The electric field gradient at N12 in isoalloxazine from density matrices under an energy cap

Isoalloxazine, C₁₀H₆N₄O₂, has the SMILES O=c1nc2[nH]c3ccccc3nc-2c(=O)[nH]1, whose order numbers its heavy atoms. It is held planar, with these (y, z) in Å: O1 (−1.45, 4.69), C2 (−0.85, 3.63), N3 (−1.49, 2.40), C4 (−0.75, 1.32), N5 (−1.37, 0.10), C6 (−0.70, −1.10), C7 (−1.37, −2.34), C8 (−0.62, −3.51), C9 (0.78, −3.47), C10 (1.45, −2.26), C11 (0.72, −1.05), N12 (1.39, 0.15), C13 (0.72, 1.25), C14 (1.44, 2.57), O15 (2.65, 2.69), N16 (0.57, 3.64). Hydrogens lie on the outer bisectors, with N–H = 1.01 Å and C–H = 1.09 Å. Ĥ is the Coulomb Hamiltonian of 8 of its 18 valence π electrons (102 electrons in all are frozen) in 8 orbitals: π₆² π₇² π₈² π₉² of Hartree–Fock (RHF) in 6-31G, and the lowest 4 of the 7 virtual π combinations closest to the STO-3G space. Its rounded integrals define a finite-basis problem, not the continuum one. Energies are in mEh, with totals counted from E(RHF) = −749.397 Eh. The Fock levels are π₆ −442 (23% on N3), π₇ −419 (40% on N16), π₈ −373 (30% on C7), π₉ −334 (21% on N3), π₁₀ 57 (27% on N12), π₁₁ 145 (23% on C4), π₁₂ 194 and π₁₃ 228 (31% on C14). Percentages are uncertified weights of orbitals on atoms and, below, of vectors in excitations i → a of the RHF determinant (only the largest are listed).

ψ is the lowest of 1764 ¹A′ states (in Cs), and A is the electric field gradient at N12, Σq(3x² − r²)/r⁵ over all other charges q, about that nucleus (in a.u.). Operators are projected on these states. Enclose ⟨A⟩ in ψ by semidefinite programs over the 1108 elements of the one- and two-electron density matrices, given the electron number N, the spin S and an upper bound U on the energy. Bounds are rounded outwards. Widths are taken from the printed bounds; other table entries, intermediate steps and diagnostics use unrounded values.

The one-electron matrix of A has the rounded eigenvalues −1.069, 0.002, 0.003 (×2), 0.004, 0.007, 0.008, 0.017, and the nuclei and frozen electrons add 1.358. Filling the unrounded ones from either end with 4 pairs gives A₋ = −0.77 ≤ A ≤ A₊ = 1.44. Shell by shell, RHF gives 1.35773 (nuclei and frozen electrons) − 2×0.03557 (π₆) + 2×0.00281 (π₇) − 2×0.04458 (π₈) − 2×0.00193 (π₉) ≈ 1.1992. Every state has ⟨O†O⟩ ≥ 0 for O ~ aa (D), a†a† (Q) and a†a (G), and ⟨O†O + OO†⟩ ≥ 0 for aaa (T1). For O ~ a†a that keep its spin and spatial symmetry, the eigenstate ψ also obeys 28 Brillouin equations ⟨[Ĥ, O]⟩ = 0 (B) and, being the lowest, stability, ⟨[O†, [Ĥ, O]]⟩ ≥ 0 (St). So ⟨A⟩ lies between the extremes of A over all density matrices that pass these tests and have ⟨Ĥ⟩ ≤ U; no gap is needed. With U = −38.41, from full CI, verified dual solutions give these intervals, whose widths are in units of 0.0300, the distance from RHF's 1.1992 to the uncertified true 1.1692:
conditions | largest block | seconds | energy ≥ | ⟨A⟩ | width
D and occupations ≤ 2 | 36 | 1.8 | −1820 | [−0.77, 1.43] | 73
DQ | 36 | 2.5 | −378 | [−0.35, 1.40] | 58
DQG | 64 | 4.1 | −44.6 | [1.01, 1.28] | 9.0
DQG + B | 64 | 3.7 | −44.6 | [1.08, 1.21] | 4.3
DQG + T1 | 168 | 11 | −40.4 | [1.08, 1.24] | 5.3
DQG + T1 + B | 168 | 12 | −40.4 | [1.131, 1.190] | 2.0

B removes 52% of the DQG width. It cannot raise the energy bound, since the relaxed set is closed under orbital rotations. T1 takes the distance from that bound to U from 6.19 to 1.99, for which a square-root law predicts a width of 0.27×√(1.99/6.19) ≈ 0.15; it is 0.16. Keeping occupations between 0 and 2, DQG + B gives [1.02, 1.22] without D, [1.04, 1.22] without Q and [−0.32, 1.34] without G.

On states of this N and S, with the squares O†O sorted by O's spin, the DQG certificates read, with rounded multipliers, A − 1.01 ⪰ 0.0132(U − Ĥ) + squares, whose mean in ψ includes 49% from singlet G, 20% from triplet G and 14% from singlet Q; and 1.28 − A ⪰ 0.00782(U − Ĥ) + squares, whose mean in ψ includes 47% from singlet G, 24% from triplet G and 10% from singlet D. DQG's extreme one-electron density matrices (uncertified) differ most in:
element | of A | at the minimum | in ψ | at the maximum
π₈–π₁₀ | 0.211 | −0.133 | −0.012 | 0.117
π₆–π₁₀ | 0.183 | −0.115 | −0.009 | 0.090
π₉–π₁₀ | 0.088 | −0.086 | −0.026 | 0.042
π₈–π₁₂ | 0.072 | −0.018 | 0.015 | 0.054
The minimum has |⟨[Ĥ, O]⟩| = 75 for the rotation of π₈ into π₁₀, and a violated doublet T1 condition, led by a(π₈) a(π₈) a(π₁₁). The maximum has |⟨[Ĥ, O]⟩| = 76 for the rotation of π₈ into π₁₀, and a violated doublet T1 condition, led by a(π₈) a(π₉) a(π₁₃).

Looser caps give these intervals, beside the extremes over genuine states under the same cap:
cap U | all ¹A′ states (uncertified) | DQG | DQG + B | DQG + B + St
none | – | [−0.77, 1.44] | [−0.76, 1.43] | [−0.59, 1.41]
0 (RHF) | [0.76, 1.38] | [0.69, 1.39] | [0.86, 1.25] | [0.86, 1.25]
−36.9 (CISD) | [1.10, 1.23] | [0.99, 1.29] | [1.07, 1.21] | [1.07, 1.21]
−38.41 (full CI) | [1.164, 1.175] | [1.01, 1.28] | [1.08, 1.21] | [1.08, 1.21]

Under the RHF cap, DQG + B gives a narrower interval than perfect knowledge of which density matrices belong to states would. The RHF value, 1.1992, is first excluded by DQG + T1 + B, and that proves that correlation in this space lowers ⟨A⟩ by 0.009 to 0.069 a.u. ⟨A⟩ is positive, as DQG is the first to prove.